Weighted cluster bounds for the extended Hubbard model on the honeycomb lattice at n = 1

Spin-½ electrons move on an infinite two-dimensional lattice with sites A and B in each cell. Each cell's bonds, with the far end's cell offset in brackets, are A–B, B–A(1,0), B–A(0,1). Each site has three bonds.

  H = Σ_bonds [−t T_ij + V q_i q_j] + Σ_sites (U/2) q_i²,

with T_ij = Σ_σ (c†_iσ c_jσ + h.c.) and q_i = n_i − 1. Here t = 1, V = −0.5 and U = 10. There is n = 1 electron per site, and e is the ground-state energy per site. How well do clusters of 2 to 8 sites bound e from below?

Bounds are rounded outwards (lower ones down, upper ones up), and levels are rounded down unless marked “about”. Unless stated otherwise, gaps and percentages come from the printed numbers.

Single bonds. Sharing each site's terms equally among its bonds writes H as a sum of two-site operators h.
  3 per cell: h = −T_12 − 0.5 q_1 q_2 + (5/3)(q_1² + q_2²). Its covalent and even ionic singlets form [[0, −2], [−2, 23/6]]. With N = 0 to 4 electrons the lowest levels are 17/6, 2/3, 23/12 − (1/12)√1105 ≥ −0.8535, 2/3 and 17/6.
The minima add, so e ≥ 3 × (−0.8535)/2 ≥ −1.2803.

Upper bounds come from trial states. Uncorrelated sites, filled at random so as to minimize just the on-site terms, have energy 0. A Hartree–Fock state (local spins up to 0.47, hardly any net spin) gives e ≤ −0.2808. Separate strips holding 11/12 of the bonds, in matrix-product states of bond dimension 120, give e ≤ −0.3108. A gap is the distance from a lower bound to −0.3108, relative to the energy 0.3108 gained over the uncorrelated sites.

Anderson's clusters. Averaging a ground state over the lattice's symmetries keeps its energy and gives equivalent terms equal means. All sites are equivalent. So if a cluster operator h has the same total coefficient, for each type of term, as one cell of H, then 2e = ⟨h⟩, which is at least the lowest level λ of h over all sectors of particle number and Sᶻ. Particle–hole symmetry makes a chemical potential unnecessary. A cluster's means refer to the lowest state of h, or to a mixture if there are several. The table gives the lower bound on e when each total is shared equally, and when the shares are optimized. Sites are named by position, so B10 is site B of cell (1,0).
row | sites | shape | bonds | largest sector | equal weights | optimized | gap | seconds
(a) | A00 B00 A01 | path | 2 | 9 | −0.7973 | −0.6879 | 121% | <0.1
(b) | A00 B00 A01 A10 | star | 3 | 36 | −0.6491 | −0.4760 | 53% | <0.1
(c) | A01 B01 A10 B10 A11 | path | 4 | 100 | −0.6834 | −0.5755 | 85% | 0.1
(d) | A00 B00 A01 B01 A10 | tree | 4 | 100 | −0.6655 | −0.4598 | 48% | 0.2
(e) | B00 A01 B01 A10 B10 A11 | 6-ring | 6 | 400 | −0.5688 | −0.5688 | 83% | 0.1
(f) | A01 B01 A02 B10 A11 B11 | tree | 5 | 400 | −0.6155 | −0.4254 | 37% | 0.3
(g) | A00 B00 A01 B01 A10 B10 A11 | 6-ring, one dangling site | 7 | 1225 | −0.5407 | −0.4448 | 43% | 2
(h) | A01 B01 A02 B02 B10 A11 B11 | tree | 6 | 1225 | −0.6223 | −0.4159 | 34% | 2
(i) | A01 B01 A02 B02 B10 A11 B11 A12 | 6-ring, two dangling sites | 8 | 4900 | −0.5423 | −0.4121 | 33% | 11
(j) | A01 B01 A02 A10 B10 A11 B11 A20 | tree | 7 | 4900 | −0.5872 | −0.3984 | 28% | 5
With equal weights (c), (d), (h), (i) and (j) each lose to some smaller cluster. Optimized, (b) with 4 sites beats every equal-weight row. At equal size, optimized (f) beats (e), (h) beats (g) and (j) beats (i) despite having fewer bonds.

Number the sites as listed, from 1. Row (a) has bonds 12 23. Its optimized weights round to
  h = −3(T_12 + T_23)/2 + 1.62(q_1² + q_3²)/2 + 8.38 q_2² − 1.5(q_1 q_2 + q_2 q_3)/2.
With 0, 1, 2, … electrons the lowest levels are about 8.50, 1.01, −0.82, −1.376, −0.82, 1.01, 8.50. The proved minimum gives e ≥ −1.3757/2 ≥ −0.6879.

Row (d) has bonds 12 23 25 34. Its optimized weights round to
  h = −1.77(T_12 + T_25)/2 − 1.08 T_23 − 0.15 T_34 + 0.79(q_1² + q_5²)/2 + 7.79 q_2² + 1.45 q_3² − 0.03 q_4² − 0.63(q_1 q_2 + q_2 q_5)/2 − 0.75 q_2 q_3 − 0.12 q_3 q_4.
The levels are about 8.50, 1.67, −0.06, −0.60, −0.920, −0.920, −0.920, −0.60, −0.06, 1.67, 8.50. The proved minimum gives e ≥ −0.9202/2 = −0.4601. A separate certificate, not shown, has less rounded coefficients, and its own minimum over all particle numbers gives −0.4598.

Row (f) has bonds 12 23 25 45 56. Its optimized weights round to
  h = −1.87(T_12 + T_23 + T_45 + T_56)/4 − 1.13 T_25 + 0.72(q_1² + q_3² + q_4² + q_6²)/4 + 9.28(q_2² + q_5²)/2 − 0.09(q_1 q_2 + q_2 q_3 + q_4 q_5 + q_5 q_6)/4 − 1.41 q_2 q_5.
The levels are about 8.50, 4.08, 0.06, −0.26, −0.58, −0.71, −0.851, −0.71, −0.58, −0.26, 0.06, 4.08, 8.50. The proved minimum gives e ≥ −0.8508/2 = −0.4254.

Row (j) has bonds 12 23 26 45 56 58 67. In its certificate, h is the sum over rows of the coefficient times the average of the operators.
operators | equal share | mean at equal shares (uncertified) | optimized coefficient, rounded
T_ij, total −3:
  T_12, T_23, T_45, T_58 | 4/7 | 0.77 | −0.82
  T_26, T_56 | 2/7 | 0.50 | −1.7
  T_67 | 1/7 | 0.95 | −0.48
q_i², total 10:
  q_1², q_3², q_4², q_8² | 1/2 | 0.06 | 0.29
  q_2², q_5² | 1/4 | 0.14 | 5.22
  q_6² | 1/8 | 0.14 | 4.31
  q_7² | 1/8 | 0.08 | 0.18
q_i q_j, total −1.5:
  q_1 q_2, q_2 q_3, q_4 q_5, q_5 q_8 | 4/7 | −0.05 | 1.78
  q_2 q_6, q_5 q_6 | 2/7 | −0.03 | −2.7
  q_6 q_7 | 1/7 | −0.07 | −0.58
The levels are about 8.50, 5.54, 2.53, −0.17, −0.38, −0.57, −0.70, −0.75, −0.797, −0.75, −0.70, −0.57, −0.38, −0.17, 2.53, 5.54, 8.50. The proved minimum gives e ≥ −0.7967/2 ≥ −0.3984. Equal weights let ⟨T_67⟩ exceed ⟨T_26⟩ by 0.45, and the optimum brings both to about 0.54.

Reweighting (j) gains 0.1888, or 68% of its gap at equal weights. By the unrounded bounds of separate runs, reweighting only q_i² gives 56% of that gain, only T_ij gives 7% and only q_i q_j gives 4%. Reweighting all but q_i² gives 8%, all but T_ij gives 85% and all but q_i q_j gives 99%.

The gap 0.0876 of (j) splits among the terms of H by the difference of their uncertified means:
term | coefficient per site | mean in the bound | in the best trial state | part of the gap
T_ij | −1.5 | 0.5423 | 0.3988 | 0.2153
q_i² | 5 | 0.0794 | 0.0549 | −0.1225
q_i q_j | −0.75 | −0.0239 | −0.0171 | −0.0051
These approximate parts add up to 0.0877.

Result: −0.3984 ≤ e ≤ −0.3108, a gap of 28%. The lower bound comes from row (j), as worked above. The best mean-field energy found, −0.2808, is too high by 0.0300 to 0.1176.